Is there a gap in a weighted Fredkin chain?

Each site of an infinite chain has the states |u⟩, |d⟩, and H = Σhᵢ, where hᵢ acts on 3 consecutive sites as P₁ + 2P₂ + P₃, with orthogonal projectors on
P₁: |udu⟩ − 2|uud⟩
P₂: |dud⟩ − 2|udd⟩
P₃: the span of |duu⟩, |ddu⟩
Bound Δ, the infimum of the positive spectrum over all finite defects and domain walls between zero-energy states.

All bounds are rounded outwards (lower ones down, upper ones up). The percentage width comes from the printed bounds, as does the percentage after “at least”, which is rounded down.

The moves conserve the count N(d). Up to period 3, the repeating patterns on which no term acts are u and d.

Upper bounds. H maps a finite defect in such patterns only to other shapes and positions of it, and any positive level among these is at least Δ (z is the Bloch phase per step, tried at ±1). A search of hundreds of defects for low levels gave these examples:
- …ddd uuu… cannot move. On it H = 2.
- …ddd u ddd… only hops, in steps of 1. On it 5H = 15 − 4z − 4z⁻¹. At z = 1 this is 7/5.
- …uuu d uuu… only hops, in steps of 1. On it 5H = 10 − 2z − 2z⁻¹. At z = 1 this is 6/5.

On 4 sites, h₁+h₂ splits the strings on which it acts into connected classes:
uuud uudu uduu: [[4,−2,0], [−2,5,−2], [0,−2,6]]/5, eigenvalues 2/5, 1, 8/5
uudd udud: [[12,−6], [−6,3]]/5, eigenvalues 0, 3
uddu duud dudu: [[13,0,−4], [0,9,−2], [−4,−2,3]]/5, characteristic polynomial 25x³ − 125x² + 163x − 31, eigenvalues 0.228, 1.87, 2.90
uddd dudd ddud: [[8,−4,0], [−4,10,−4], [0,−4,7]]/5, characteristic polynomial 25x³ − 125x² + 174x − 64, eigenvalues 0.585, 1.50, 2.91
duuu (and 1 more with this spectrum): 1
dduu: 2

On 5 sites, h₁+h₂+h₃ has these lowest classes:
uuuud uuudu uuduu uduuu: [[4,−2,0,0], [−2,5,−2,0], [0,−2,10,−2], [0,0,−2,6]]/5, characteristic polynomial (x − 1)(25x³ − 100x² + 112x − 32), eigenvalues 0.439, 1, 1.28, 2.28
uuudd uudud uuddu uduud ududu: [[12,−6,0,0,0], [−6,7,0,−2,0], [0,0,17,0,−6], [0,−2,0,10,−2], [0,0,−6,−2,4]]/5, characteristic polynomial 625x⁵ − 6250x⁴ + 21775x³ − 30650x² + 15076x − 2112, eigenvalues 0.234, 0.547, 2.10, 3.24, …
uuddd ududd uddud duudd dudud: [[12,−6,0,0,0], [−6,11,−4,0,0], [0,−4,15,0,−4], [0,0,0,17,−6], [0,0,−4,−6,5]]/5, characteristic polynomial 625x⁵ − 7500x⁴ + 32350x³ − 59100x² + 40489x − 7008, eigenvalues 0.256, 0.981, 2.87, 3.76, …
udddu duddu dduud ddudu: [[13,−4,0,0], [−4,15,0,−4], [0,0,14,−2], [0,−4,−2,8]]/5, characteristic polynomial 125x⁴ − 1250x³ + 4435x² − 6530x + 3284, eigenvalues 1.08, 2.19, 2.90, 3.83
udddd duddd ddudd dddud: [[8,−4,0,0], [−4,10,−4,0], [0,−4,15,−4], [0,0,−4,7]]/5, characteristic polynomial 25x⁴ − 200x³ + 533x² − 554x + 192, eigenvalues 0.747, 1.17, 2.36, 3.72
duuuu (and 1 more with this spectrum): 1

A short certificate, checked exactly, is M = 0.4{h₁,h₂} + 0.25{h₂,h₃} + 0.35{h₃,h₄} + 0.7{h₁,h₃} + 0.3{h₂,h₄} + {h₁,h₄} + ΣᵢΣ_P aᵢ(P) g(P) Pᵢ ≥ 0, where h = Σg(P) P:
projector | g | a₁, a₂, a₃, a₄ | g − Σa
P₁ | 1 | 0.05, 0.15, 0.25, 0.16 | 0.39
P₂ | 2 | 0.4, 0.4, 0.6, 0.21 | 0.39
P₃ | 1 | 0.01, 0.39, 0.2, 0.01 | 0.39
The anticommutators have total weight 1 at each distance up to 3, as in H², and farther terms commute and have products ≥ 0. So the translates of M add up to at most H² − 0.39H, and Δ ≥ 0.39.

Lower bounds. Let εₘ be the least nonzero level of m consecutive terms with open ends. Terms more than 2 apart commute, so their products are ≥ 0, and ‖h‖ ≤ 2. Squaring the block and adding its translates, as Knabe did, then gives Δ ≥ (mεₘ − 2² × 2)/(m − 2), which no length below makes positive. More flexibly, a semidefinite program makes Σᵢⱼhᵢhⱼ/(m − |i − j|) − γΣhᵢ/m + Y⊗1 − 1⊗Y ≥ 0 on the block, where Y acts on the excited states of m − 1 terms, within each class of strings that they connect. Over all translates Y cancels and only distant products are missing, so H² ≥ γH and Δ ≥ γ.
m | largest matrix | εₘ ≥ | in the class of | unknowns in Y | γ | seconds
3 | 5 | 0.2344 | uuudd | 22 | 0.0330 | 0.04
4 | 9 | 0.2661 | uuuddd | 74 | 0.748 | 0.07
5 | 14 | 0.4422 | uuuuuud | 230 | 1.02 | 0.1
6 | 28 | 0.4422 | uuuuuuud | 762 | 1.19999 | 0.2
7 | 48 | 0.4422 | uuuuuuuud | – | not run | 0.03
8 | 90 | 0.4422 | uuuuuuuuud | – | not run | 0.06
9 | 165 | 0.4422 | uuuuuuuuuud | – | not run | 0.1

What mattered at m = 6. Each version of that inequality is limited by a worst block state (uncertified), whose products at distance 0, 1, … add up to about the best γ, in units of its energy. With Y = 0 it has ≈0, ≈0, <1, 4, 58, 38% of its energy on successive terms, whereas Y forces equal shares.
version | % of its energy in the leading parts of h | products by distance | γ
Y = 0 | P₁: 94, P₃: 6 | 1.000, −0.764, 0.123, ≈0, ≈0, ≈0 | 0.359
no products beyond distance 2 | P₃: 73, P₂: 18, P₁: 9 | 1.1807, −0.3513, −0.7893 | 0.0401
full | P₃: 83, P₁: 17 | 1.000, −0.467, 0.667, ≈0, ≈0, ≈0 | 1.19999

So 1.19999 ≤ Δ ≤ 6/5, a width of under 0.001% of the upper bound. The level ε₉ ≤ 0.4423, with ≈0, ≈0, ≈0, ≈0, ≈0, <1, 5, 58, 37% of its energy on successive terms, lies at least 63% below Δ: the ends put it inside the bulk gap.